Temple and Lehmann bounds for the attractive Hellmann potential in the d wave

In the continuum in three dimensions, H = −½∇² + V(r) in atomic units, with V(r) = −(1 + e^(−2r))/r. Bound the lowest level E with ℓ = 2, using N-term polynomials in r times r³ e^(−0.35r) or in r² times r³ e^(−0.015r²) as reduced radial functions. Errors are relative to the binding energy.

Bounds are rounded outwards (lower ones down, upper ones up), and Temple's parameter ρ is rounded down. Errors and the gap come from the printed numbers.

Temple's bound, E ≥ ⟨H⟩ − σ²/(ρ − ⟨H⟩) with σ² = ⟨H²⟩ − ⟨H⟩², follows from (H − E)(H − ρ) ≥ 0. It needs a ρ above ⟨H⟩ and no higher than the rest of this sector's spectrum. Interval arithmetic shows V + 3/r² ≥ −0.02842 + 0.00419209945/sinh²(0.077r) − 0.0909022422 sech²(0.077r). That Pöschl–Teller potential, a constant plus ½[α²s(s − 1)/sinh²(αr) − α²b(b + 1) sech²(αr)] with α = 0.077, s = 1.79 and b = 5.06, adds ½[−α²(b − s − 2n)²] to that constant for n nodes. It therefore has its second level at −0.02842 + ½[−(0.077·1.27)²] ≈ −0.03320, so take ρ = −0.034. For reference, node counting gives −0.055583268 < E < −0.055583267. The tables give the N-term Ritz upper bound, that state's variance and Temple bound, and Lehmann's lower bound. Brackets give errors from the middle of the node count's interval.

For u = r³ e^(−0.35r), Hu/u = 0.05/r − 0.06125 − e^(−2r)/r. ⟨1/r⟩ = 7/60 ≈ 0.116667 and ⟨e^(−2r)/r⟩ = 823543/23245229340 ≈ 0.0000354285, so ⟨H⟩ ≈ −0.0554521. The square is 0.0025/r² − 0.006125/r + 0.0037515625 − 0.1e^(−2r)/r² + 0.1225e^(−2r)/r + e^(−4r)/r², so ⟨H²⟩ ≈ 0.0000408333 − 0.0007145833 + 0.0037515625 − 0.0000019131 + 0.0000043400 + 0.0000011969 ≈ 0.003081436 and σ² ≈ 6.501×10⁻⁶. Temple subtracts (6.501×10⁻⁶)/0.02145 ≈ 0.0003031.
With u normalized and ru added, the matrices of 1, H and H² are S ≈ [[1, 10], [10, 114.286]], H ≈ [[−0.0554521, −0.562579], [−0.562579, −6.0002]] and G ≈ [[0.00308144, 0.0313263], [0.0313263, 0.333426]]. From the unrounded entries, Ritz's equation is λ² + 0.076020827λ + 0.0011360343 ≈ 0. Lehmann's bound, the best Temple bound in the span, is the root below ρ of det(G − ρH − λ(H − ρS)), here λ² + 0.029882002λ − 0.0014318875 ≈ 0.
N | Ritz | its σ² | its Temple bound | Lehmann
1 | −0.05545 (0.24%) | 6.50×10⁻⁶ | −0.05576 (0.32%) | −0.05576 (0.32%)
2 | −0.0555819 (0.0025%) | 1.03×10⁻⁶ | −0.055630 (0.084%) | −0.055625 (0.075%)
3 | −0.05558288 (0.00070%) | 8.02×10⁻⁷ | −0.055621 (0.068%) | −0.055616 (0.059%)
4 | −0.05558293 (0.00061%) | 7.46×10⁻⁷ | −0.055618 (0.062%) | −0.055614 (0.055%)
6 | −0.05558306 (0.00037%) | 5.74×10⁻⁷ | −0.055610 (0.048%) | −0.055605 (0.039%)
8 | −0.05558315 (0.00021%) | 3.95×10⁻⁷ | −0.055602 (0.034%) | −0.055597 (0.025%)
At N = 8 (80 ms), the Ritz state's innermost 1% of probability carries 98% of σ², and its outermost 1% carries under 1%. The node count's ρ = −0.0313 would take Lehmann's bound to −0.0555929 (0.017%).

For u = r³ e^(−0.015r²), Hu/u = −1/r + 0.105 − 0.00045r² − e^(−2r)/r. ⟨1/r⟩ = 8√3/(75√π) ≈ 0.1042352, ⟨r²⟩ = 350/3 ≈ 116.6667 and ⟨e^(−2r)/r⟩ ≈ 3.967635×10⁻⁶, so ⟨H⟩ ≈ −0.0517392. The square is 1/r² − 0.21/r + 0.011025 + 0.0009r − 0.0000945r² + 0.0000002025r⁴ + 2e^(−2r)/r² − 0.21e^(−2r)/r + 0.0009r e^(−2r) + e^(−4r)/r², so ⟨H²⟩ ≈ 0.01200000 − 0.02188939 + 0.01102500 + 0.00938117 − 0.01102500 + 0.00354375 + 0.00000344 − 0.00000083 + 0.00000003 + 0.00000006 ≈ 0.0030382 and σ² ≈ 0.0003613. Temple subtracts 0.0003613/0.01774 ≈ 0.02037.
Adding r²u gives S ≈ [[1, 116.667], [116.667, 17500]], H ≈ [[−0.0517392, −6.04855], [−6.04855, −762.72]] and G ≈ [[0.00303822, 0.343347], [0.343347, 42.9477]]. From the unrounded entries, Ritz's equation is λ² + 0.0660410λ + 0.000739923 ≈ 0. Lehmann's is λ² + 0.0419195λ − 0.00206307 ≈ 0.
N | Ritz | its σ² | its Temple bound | Lehmann
1 | −0.0517 (7.0%) | 0.0003613 | −0.0722 (30%) | −0.0722 (30%)
2 | −0.0517 (7.0%) | 0.000359 | −0.0720 (30%) | −0.0710 (28%)
3 | −0.05444 (2.1%) | 0.000218 | −0.0652 (17%) | −0.0618 (11%)
4 | −0.0545 (1.9%) | 0.000217 | −0.0651 (17%) | −0.0617 (11%)
6 | −0.05513 (0.82%) | 0.000152 | −0.0624 (12%) | −0.0594 (6.9%)
8 | −0.05534 (0.44%) | 0.000113 | −0.0607 (9.2%) | −0.0583 (4.9%)
At N = 8 (2.1 s), the Ritz state's innermost 1% of probability carries 69% of σ², and its outermost 1% carries 3%.

With ρ = −0.034, the tables give at best −0.055597 ≤ E ≤ −0.05558315, a gap of 0.025%.